Pairing of 10 active electrons in Hückel levels of a truncated icosahedron: quasi-spin bounds

Above a frozen core, the model keeps five levels (h_u, t_1u, t_1g, h_g, t_2u) at ε = 0, 0.76, 1, 1.92, 2.06 (in model units), with room for 5, 3, 3, 5, 3 time-reversed pairs. Of the 10 electrons, one in h_u and one in t_1g stay unpaired (seniority 2), and their fixed energy 1 is left out. With p_j pairs in level j, and S₊ = Σ S_j₊ creating a pair in any state,
H = 1.52 p₂ + 2 p₃ + 3.84 p₄ + 4.12 p₅ − G S₊S₋, G = 0.3.
Bound the lowest energy E in this sector.

Bounds are rounded outwards (lower ones down, upper ones up), and the terms that go into them to the safe side. Gaps come from the printed numbers, unless stated otherwise.

Blocking leaves Ω = 4, 3, 2, 5, 3 places for 4 pairs. The levels are quasi-spins 2, 3/2, 1, 5/2, 3/2, with S_j₊S_j₋ = p_j(Ω_j − p_j + 1). The Fermi sea p = (4, 0, 0, 0, 0) gives E ≤ 0 − 0.3·(4·1) = −1.2. The total quasi-spin is ≤ 17/2, so its Casimir gives S₊S₋ ≤ 4·14 = 56 and E ≥ 0 − 0.3·56 = −16.8. The state φ that attains 56 fills each level to 4/17, and has energy (4/17)·40.12 − 16.8 ≤ −7.36.

Cooper pairs as bosons. Since p_j ≥ S_j₊S_j₋/Ω_j, Cauchy–Schwarz shows that each pair has at least the energy z, for any z < 0 with G Σ Ω_j/(2ε_j − z) ≤ 1. At z = −3.277 that sum is 0.3·(4/3.277 + 3/4.797 + 2/5.277 + 5/7.117 + 3/7.397) < 1, so E ≥ 4·(−3.277) ≥ −13.11.

Cauchy–Schwarz. With weights w = 0.26, 0.22, 0.14, 0.24, 0.14 of sum 1, S₊S₋ ≤ Σ S_j₊S_j₋/w_j, so H ≥ Σ f_j(p_j) with convex f_j:
f₁ = −(0.3/0.26) p(5 − p), increments −4.62, −2.31, 0, 2.31
f₂ = 1.52 p − (0.3/0.22) p(4 − p), increments −2.57, 0.16, 2.88
f₃ = 2 p − (0.3/0.14) p(3 − p), increments −2.29, 2.00
f₄ = 3.84 p − (0.3/0.24) p(6 − p), increments −2.41, 0.09, 2.59, 5.09, 7.59
f₅ = 4.12 p − (0.3/0.14) p(4 − p), increments −2.31, 1.98, 6.26
The 4 smallest increments end at −2.31 (next: −2.31) and give p = (1, 1, 0, 1, 1), so E ≥ −4.616 − 2.571 + 0 − 2.41 − 2.309 ≥ −11.91.

Two-level pieces. Write H as a sum of four pieces, each with one step of the spectrum and a share of G, so that E is at least the sum of their minima. With q pairs above level k, a piece is tridiagonal in q, for two quasi-spins that Perron–Frobenius makes maximal.
k | piece | quasi-spins | q | lowest ≥
1 | 1.52 q − 0.123 S₊S₋ | 2, 13/2 | 0 to 4 | −3.022
2 | 0.48 q − 0.039 S₊S₋ | 7/2, 5 | 0 to 4 | −1.337
3 | 1.84 q − 0.132 S₊S₋ | 9/2, 4 | 0 to 4 | −5.046
4 | 0.28 q − 0.006 S₊S₋ | 7, 3/2 | 0 to 3 | −0.279
Piece 1 has diagonal (−0.492, −0.817, −0.65, 0.009, 1.16) and off-diagonal −0.123·(√52, 12, √198, √160). Shifted by 3.022, its pivots are 2.53, 1.89, 1.22, 0.579, 0.0028 > 0.
Piece 2 has diagonal (−0.624, −0.495, −0.21, 0.231, 0.828) and off-diagonal −0.039·(√160, √270, √288, 14). Shifted by 1.337, its pivots are 0.713, 0.501, 0.307, 0.140, 0.037 > 0.
Piece 4 has diagonal (−0.264, 0.046, 0.38, 0.738) and off-diagonal −0.006·(√132, 12, √78). Shifted by 0.279, its pivots are 0.0150, 0.00820, 0.0268, 0.91 > 0.
Summing all four, E ≥ −9.69.

Barta. No off-diagonal element of H is positive, so E is at least the least local energy Hψ/ψ of any ψ > 0. With the amplitude Π x_j^p_j on each placement of the 4 pairs, Hψ/ψ = Σ 2ε_j p_j − G[4 + (Σ p_j/x_j)(Σ (Ω_j − p_j) x_j)]. For x = 1, 0.683, 0.62, 0.46, 0.443, the five lowest of the 63 fillings p and the highest are
(0, 0, 0, 4, 0): 15.36 − 0.3·(4 + 8.6957·9.078) ≥ −9.522
(0, 0, 0, 3, 1): 15.64 − 0.3·(4 + 8.7791·9.095) ≥ −9.514
(0, 0, 0, 2, 2): 15.92 − 0.3·(4 + 8.8625·9.112) ≥ −9.507
(0, 2, 2, 0, 0): 7.04 − 0.3·(4 + 6.1541·8.312) ≥ −9.506
(4, 0, 0, 0, 0): 0 − 0.3·(4 + 4·6.918) ≥ −9.502
(2, 0, 0, 0, 2): 8.24 − 0.3·(4 + 6.5147·8.032) ≥ −8.658
So E ≥ −9.522.

The projected BCS state (S₁₊ + 0.7 S₂₊ + 0.63 S₃₊ + 0.45 S₄₊ + 0.43 S₅₊)⁴|blocked⟩/4! has a squared norm of about 89.1, the t⁴ coefficient of (1 + t)⁴ (1 + 0.49 t)³ (1 + 0.3969 t)² (1 + 0.2025 t)⁵ (1 + 0.1849 t)³. It has ⟨p⟩ ≈ 1.77, 0.803, 0.451, 0.628, 0.347 and, from unrounded values, Σ 2ε_j⟨p_j⟩ ≤ 5.96253 and ⟨S₊S₋⟩ ≥ 50.16465, so E ≤ 5.96253 − 0.3·50.16465 ≤ −9.0868. Barta's least and greatest local energies Hψ/ψ for a converged ψ > 0 (63 components, 20 ms) give −9.0891 ≤ E ≤ −9.0890, with ⟨p⟩ ≈ 1.77, 0.800, 0.452, 0.632, 0.350. That upper bound is a gain of 7.889 on the sea, of which this projected state misses 0.028%.

The column G = 0.3 gives the gap from each lower bound above to −9.0890, as a share of that gain. The other two use their own gains, and retuned, unrounded bounds.
method | G = 0.075 | G = 0.3 | G = 1.2 | time
Casimir | 1774% | 98% | 17% | <1 ms
bosons | 95% | 51% | 10% | 0.2 s
Cauchy–Schwarz | 8.0% | 36% | 27% | 50 ms
two-level pieces | 174% | 7.6% | 0.30% | 70 ms
Barta | 163% | 5.5% | 0.19% | 30 ms